An organic radical with 23 nuclei, in a field

An electron spin 1/2 has H = 400 Sᶻ + Σ A S·I (model values, MHz) with 4 × ²H (I = 1, A = 50), 4 × ²H (I = 1, A = 6), 6 × ¹⁹F (I = 1/2, A = 4), 6 × ¹H (I = 1/2, A = −24) and 3 × ¹H (I = 1/2, A = −40). Bound the lowest energy E at M = Sᶻ + Σ Iᶻ = −11, 0 and 5.

Bounds are rounded outwards (lower ones down, upper ones up), and the pieces' minima and the coefficients in Hψ/ψ are rounded down. Gains and percentages come from the printed bounds.

A star of bonds has no sign problem, so by Perron–Frobenius each group's total spin K is maximal in the lowest state, K = (4, 4, 3, 3, 3/2). Give each a piece A S·K + βSᶻ − μm, with m = Sᶻ + Kᶻ. These sum to H − μM if Σβ = 400 + 4μ, and then E ≥ μM + the sum of their minima. Their lower Breit–Rabi levels are −A/4 − μm − ½√(A²(K+½)² + 2Aβm + β²), or AK/2 ± β/2 − μm in the stretched states m = ±(K+½). With μ = 0, β = (335, 40, 25, 0, 0) gives E ≥ −277.123 − 33.159 − 19.173 − 36.000 − 30.000 = −395.455 at every M.

Barta's bound is E ≥ min Hψ/ψ for any ψ > 0, with the off-diagonal elements made negative. View a group as 2K qubits with n up, and take ψ = Π zⁿ. To the diagonal energy, flip-flops add −Σ|A|z(2K − n)/2 with the electron up, and −Σ|A|n/(2z) with it down.

M = −11. The basis state Sᶻ = −1/2, Kᶻ = (1, −4, −3, −3, −3/2) gives E ≤ −(400 + 50×1 − 6×4 − 4×3 + 24×3 + 40×3/2)/2 = −273. With μ = −22 the minima are:
  A = 50, β = 437, at m = 1/2: −12.5 + 11 − ½√(225² + 21850 + 437²) ≥ −258.134
  A = 6, β = 5.8, at m = −9/2 (stretched): 12 − 2.9 − 99 ≥ −89.900
  A = 4, β = −8.8, at m = −7/2 (stretched): 6 + 4.4 − 77 ≥ −66.600
  A = −24, β = −68.6, at m = −5/2: 6 − 55 − ½√(84² − 8232 + 68.6²) ≥ −78.707
  A = −40, β = −53.4, at m = −2 (stretched): −30 + 26.7 − 44 ≥ −47.300
So E ≥ −258.134 − 89.900 − 66.600 − 78.707 − 47.300 + 242 = −298.641. With z = (1.98, 0.0866, 0.0561, 0.242, 0.545), Hψ/ψ is at least:
  electron up, Σn = 4: −300.876 + 74.5n₁ + 3.259n₂ + 2.112n₃ − 9.096n₄ − 9.1n₅, least at (0, 0, 0, 1, 3): −337.272
  electron down, Σn = 5: −148 − 37.627n₁ − 37.643n₂ − 37.651n₃ − 37.587n₄ − 16.698n₅, least at (0, 0, 5, 0, 0): −336.255
So E ≥ −337.272 by Barta. Diagonalizing 190 states certifies [−298.529, −298.528], with ⟨Kᶻ⟩ ≈ (0.87, −3.99, −3.00, −2.96, −1.47).

M = 0. The basis state Sᶻ = −1/2, Kᶻ = (4, 4, −3, −3, −3/2) gives E ≤ −(400 + 50×4 + 6×4 − 4×3 + 24×3 + 40×3/2)/2 = −372. With μ = −2.4 the minima are:
  A = 50, β = 306.9, at m = 7/2: −12.5 + 8.4 − ½√(225² + 107415 + 306.9²) ≥ −255.212
  A = 6, β = 63.1, at m = 5/2: −1.5 + 6 − ½√(27² + 1893 + 63.1²) ≥ −36.132
  A = 4, β = 43.6, at m = −5/2: −1 − 6 − ½√(14² − 872 + 43.6²) ≥ −24.500
  A = −24, β = −14.4, at m = −7/2 (stretched): −36 + 7.2 − 8.4 ≥ −37.200
  A = −40, β = −8.8, at m = −2 (stretched): −30 + 4.4 − 4.8 ≥ −30.400
So E ≥ −255.212 − 36.132 − 24.500 − 37.200 − 30.400 = −383.444. With z = (2.2, 2.2, 1, 1, 1), Hψ/ψ is at least:
  electron up, Σn = 15: −488.8 + 80n₁ + 9.6n₂ + 4n₃, least at (0, 0, 6, 6, 3): −464.8
  electron down, Σn = 16: −148 − 36.364n₁ − 4.364n₂ − 4n₃, least at (8, 8, 0, 0, 0): −473.824
So E ≥ −473.824 by Barta. Diagonalizing 2552 states certifies [−379.6425, −379.6424], with ⟨Kᶻ⟩ ≈ (3.97, 3.98, −2.98, −2.99, −1.49).

M = 5. The basis state Sᶻ = −1/2, Kᶻ = (4, 4, 2, −3, −3/2) gives E ≤ −(400 + 50×4 + 6×4 + 4×2 + 24×3 + 40×3/2)/2 = −382. With μ = −1.7 the minima are:
  A = 50, β = 332, at m = 7/2: −12.5 + 5.95 − ½√(225² + 116200 + 332²) ≥ −269.728
  A = 6, β = 39, at m = 7/2: −1.5 + 5.95 − ½√(27² + 1638 + 39²) ≥ −26.727
  A = 4, β = 39, at m = 3/2: −1 + 2.55 − ½√(14² + 468 + 39²) ≥ −21.822
  A = −24, β = −10.8, at m = −5/2: 6 − 4.25 − ½√(84² − 1296 + 10.8²) ≥ −36.580
  A = −40, β = −6, at m = −2 (stretched): −30 + 3 − 3.4 ≥ −30.400
So E ≥ −269.728 − 26.727 − 21.822 − 36.580 − 30.400 − 8.5 = −393.757. With z = (2.4, 4.3, 7, 1, 1), Hψ/ψ is at least:
  electron up, Σn = 20: −651.2 + 85n₁ + 15.9n₂ + 16n₃, least at (0, 8, 3, 6, 3): −476
  electron down, Σn = 21: −148 − 35.417n₁ − 3.698n₂ − 2.286n₃, least at (8, 8, 5, 0, 0): −472.35
So E ≥ −476 by Barta. Diagonalizing 1578 states certifies [−389.4815, −389.4814], with ⟨Kᶻ⟩ ≈ (3.97, 3.99, 2.01, −2.99, −1.49).

Each bound's distance from the upper end of E's enclosure, relative to that end's gain below the basis state. The last two bounds optimize a log ψ that is quadratic in the n's:
M | gain | pieces | Barta | quadratic, lower | quadratic, upper
−11 | 25.528 | 0.44% | 152% | −298.532 (0.016%) | −298.528 (<0.01%)
0 | 7.6424 | 50% | 1232% | −382.37 (36%) | −379.6380 (0.058%)
5 | 7.4814 | 57% | 1156% | −391.50 (27%) | −389.4774 (0.053%)